Forces and potentials from energy bounds for ¹A₁, ³B₂ and ¹B₂ in two electrons on three charges 3/2 (isosceles triangle with apex angle 90°, R = 1 bohr)

Two electrons move in the continuum around fixed point charges: X(1) and X(3) are each a distance R from X(2), at an angle of 90°, where R = 1. In atomic units Ĥ = h₁ + h₂ + 1/r₁₂, with h = −∇²/2 − (3/2)/r_X(1) − (3/2)/r_X(2) − (3/2)/r_X(3). Energies omit the Coulomb energy among the centres, 2·(9/4)/1 + (9/4)/1.414 ≈ 6.091. The point group is C2v, with X(1) at (0, 0.71, −0.24), X(2) at (0, 0, 0.47) and X(3) at (0, −0.71, −0.24). In each of the sectors ¹A₁ (totally symmetric), ³B₂ (transforming like y) and ¹B₂, the levels are E₀ ≤ E₁ ≤ …, with each multiplet counted once. What does an enclosure of E₀ prove about the exact state?

Bounds are rounded outwards (lower ones and ρ down, upper ones up), and the factor 2λ + 2c − s is rounded up. Relative widths come from the printed numbers.

Certified lower bounds on the levels of h include −4.305 (1a₁), −2.761 (1b₂), −2.324 (2a₁), −1.595 (3a₁), −1.192 (2b₂) and −1.119 (3b₂). Their sums bound the levels of Ĥ, as the repulsion is positive. Bazley's projection, 1/r₁₂ ≥ (Q r₁₂ Q)⁻¹ with Q spanned by the pairs of 40 orbitals, restores part of it:

sector | some low configurations without repulsion | Bazley's E₀ ≥ | Bazley's E₁ ≥
¹A₁ | (1a₁)² −8.610, 1a₁ 2a₁ −6.629, 1a₁ 3a₁ −5.900 | −7.573 | −5.761
³B₂ | 1a₁ 1b₂ −7.066, 1a₁ 2b₂ −5.497, 1a₁ 3b₂ −5.424 | −6.383 | −5.080
¹B₂ | 1a₁ 1b₂ −7.066, 1a₁ 2b₂ −5.497, 1a₁ 3b₂ −5.424 | −6.094 | −5.063

A normalized ψ of K correlated Gaussians has λ = ⟨Ĥ⟩ and r = (Ĥ − λ)ψ. Even with half its kinetic energy, h is certified to stay above −5.7. So with T the electrons' kinetic energy and any s > 0, Ĥ + c ≥ (T + s)/2 for c = 11.4 + s/2. Given ρ ≤ E₁ and μ ≥ ⟨r|(Ĥ + c)⁻¹|r⟩, the weighted Temple inequality bounds λ − E₀ by ε = μ(ρ + c)/(ρ − λ). Where Bazley's bound on E₀ is closer, ε is the distance to that. The part χ of ψ orthogonal to the exact state lies above ρ and has ⟨χ|Ĥ − E₀|χ⟩ ≤ ε, so ‖χ‖² ≤ b = ε/(ρ − λ) and ⟨χ|T|χ⟩ ≤ τ = 2ε + (2λ + 2c − s)b. By hydrogen's inequality ⟨χ|1/r|χ⟩ ≤ ‖χ‖‖∇χ‖, its 1/r₁₂ is at most √(bτ), and its Σ1/r over both electrons twice that. For an operator A ≥ 0, √⟨A⟩ obeys the triangle inequality, so the exact mean lies between the two values (√⟨ψ|A|ψ⟩ ± √⟨χ|A|χ⟩)², once the larger is divided by 1 − b. Each step is rounded outwards, with μ covering the rounding of λ, and each ± has one more unit in its last digit for the rounding of the root before it.

¹A₁ has ρ = −5.761, s = 2 and c = 12.4. Some smaller bases give:

K | λ | μ | ε | b | τ | √(T in ψ) ± √τ | exact T
32 | −7.52092 | 0.00114 | 0.00431 | 0.00245 | 0.0277 | 1.786 ± 0.168 | [2.6, 3.9]
64 | −7.521319 | 0.000117 | 0.000442 | 0.000252 | 0.00284 | 1.7864 ± 0.0534 | [3.00, 3.39]
128 | −7.5213581 | 1.41×10⁻⁵ | 0.0000532 | 3.03×10⁻⁵ | 0.000342 | 1.7864 ± 0.0186 | [3.12, 3.26]

At K = 256 (85 s), λ = −7.52136224 and μ = 1.82×10⁻⁶. Rounding up, ε = 0.00000687, b = 0.00000687/1.76036224 = 3.91×10⁻⁶, τ = 2·0.00000687 + 7.76·3.91×10⁻⁶ = 4.41×10⁻⁵ and √(bτ) = 1.32×10⁻⁵.

A | mean in ψ | its root ± √(bound in χ) | exact mean | relative width
T | 3.191353 | 1.78644 ± 0.00666 | [3.167, 3.216] | 1.5%
1/r₁₂ | 0.999570 | 0.99978 ± 0.00365 | [0.992, 1.007] | 1.5%
Σ1/r_X(1) | 2.427612 | 1.55808 ± 0.00515 | [2.411, 2.444] | 1.4%
Σ1/r_X(2) | 2.952966 | 1.71842 ± 0.00515 | [2.935, 2.971] | 1.2%

³B₂ has ρ = −5.08, s = 2 and c = 12.4. Some smaller bases give:

K | λ | μ | ε | b | τ | √(T in ψ) ± √τ | exact T
32 | −6.36743 | 0.00111 | 0.00632 | 0.00491 | 0.0621 | 1.963 ± 0.251 | [2.9, 5.0]
64 | −6.367824 | 0.000130 | 0.000739 | 0.000574 | 0.00726 | 1.9633 ± 0.0854 | [3.52, 4.20]
128 | −6.367869 | 1.81×10⁻⁵ | 0.000103 | 8.00×10⁻⁵ | 0.00102 | 1.9634 ± 0.0321 | [3.72, 3.99]

At K = 256 (79 s), λ = −6.3678747 and μ = 2.53×10⁻⁶. Rounding up, ε = 0.0000144, b = 0.0000144/1.2878747 = 1.12×10⁻⁵, τ = 2·0.0000144 + 10.07·1.12×10⁻⁵ = 0.000142 and √(bτ) = 3.99×10⁻⁵.

A | mean in ψ | its root ± √(bound in χ) | exact mean | relative width
T | 3.85479 | 1.9634 ± 0.0121 | [3.807, 3.903] | 2.5%
1/r₁₂ | 0.668246 | 0.81746 ± 0.00633 | [0.657, 0.679] | 3.3%
Σ1/r_X(1) | 2.442110 | 1.56273 ± 0.00895 | [2.414, 2.471] | 2.3%
Σ1/r_X(2) | 2.376385 | 1.54155 ± 0.00895 | [2.348, 2.405] | 2.4%

¹B₂ has ρ = −5.063, s = 2 and c = 12.4. Some smaller bases give:

K | λ | μ | ε | b | τ | √(T in ψ) ± √τ | exact T
32 | −6.0360 | 0.00187 | 0.0142 | 0.0146 | 0.186 | 1.886 ± 0.433 | [2.1, 5.5]
64 | −6.03673 | 0.000237 | 0.00179 | 0.00184 | 0.0234 | 1.886 ± 0.154 | [2.9, 4.2]
128 | −6.036814 | 2.53×10⁻⁵ | 0.000191 | 0.000197 | 0.00250 | 1.8861 ± 0.0501 | [3.37, 3.75]

At K = 256 (86 s), λ = −6.0368224 and μ = 3.52×10⁻⁶. Rounding up, ε = 0.0000266, b = 0.0000266/0.9738224 = 2.74×10⁻⁵, τ = 2·0.0000266 + 10.73·2.74×10⁻⁵ = 0.000348 and √(bτ) = 9.77×10⁻⁵.

A | mean in ψ | its root ± √(bound in χ) | exact mean | relative width
T | 3.55725 | 1.8861 ± 0.0188 | [3.48, 3.63] | 4.2%
1/r₁₂ | 0.911847 | 0.95491 ± 0.00990 | [0.893, 0.931] | 4.2%
Σ1/r_X(1) | 2.28365 | 1.5112 ± 0.0141 | [2.241, 2.327] | 3.8%
Σ1/r_X(2) | 2.43665 | 1.5610 ± 0.0141 | [2.392, 2.482] | 3.7%

The total energy E is E₀ ∈ [λ − ε, λ] plus the centres' own [6.0909, 6.0910]. The virial theorem gives the force on a uniform stretch, −R dE/dR = E + ⟨T⟩:

state | E | E + ⟨T⟩ | dE/dR | the frame tends to
¹A₁ | [−1.4305, −1.4303] | [1.7365, 1.7857] | [−1.786, −1.736] | expand
³B₂ | [−0.2770, −0.2768] | [3.5300, 3.6262] | [−3.627, −3.530] | expand
¹B₂ | [0.0540, 0.0542] | [3.5340, 3.6842] | [−3.69, −3.53] | expand

The exact means are ordered (with overlapping ones in braces) as follows.
T: ¹A₁ < ¹B₂ < ³B₂
1/r₁₂: ³B₂ < ¹B₂ < ¹A₁
Σ1/r_X(1): ¹B₂ < {¹A₁, ³B₂}
Σ1/r_X(2): {³B₂, ¹B₂} < ¹A₁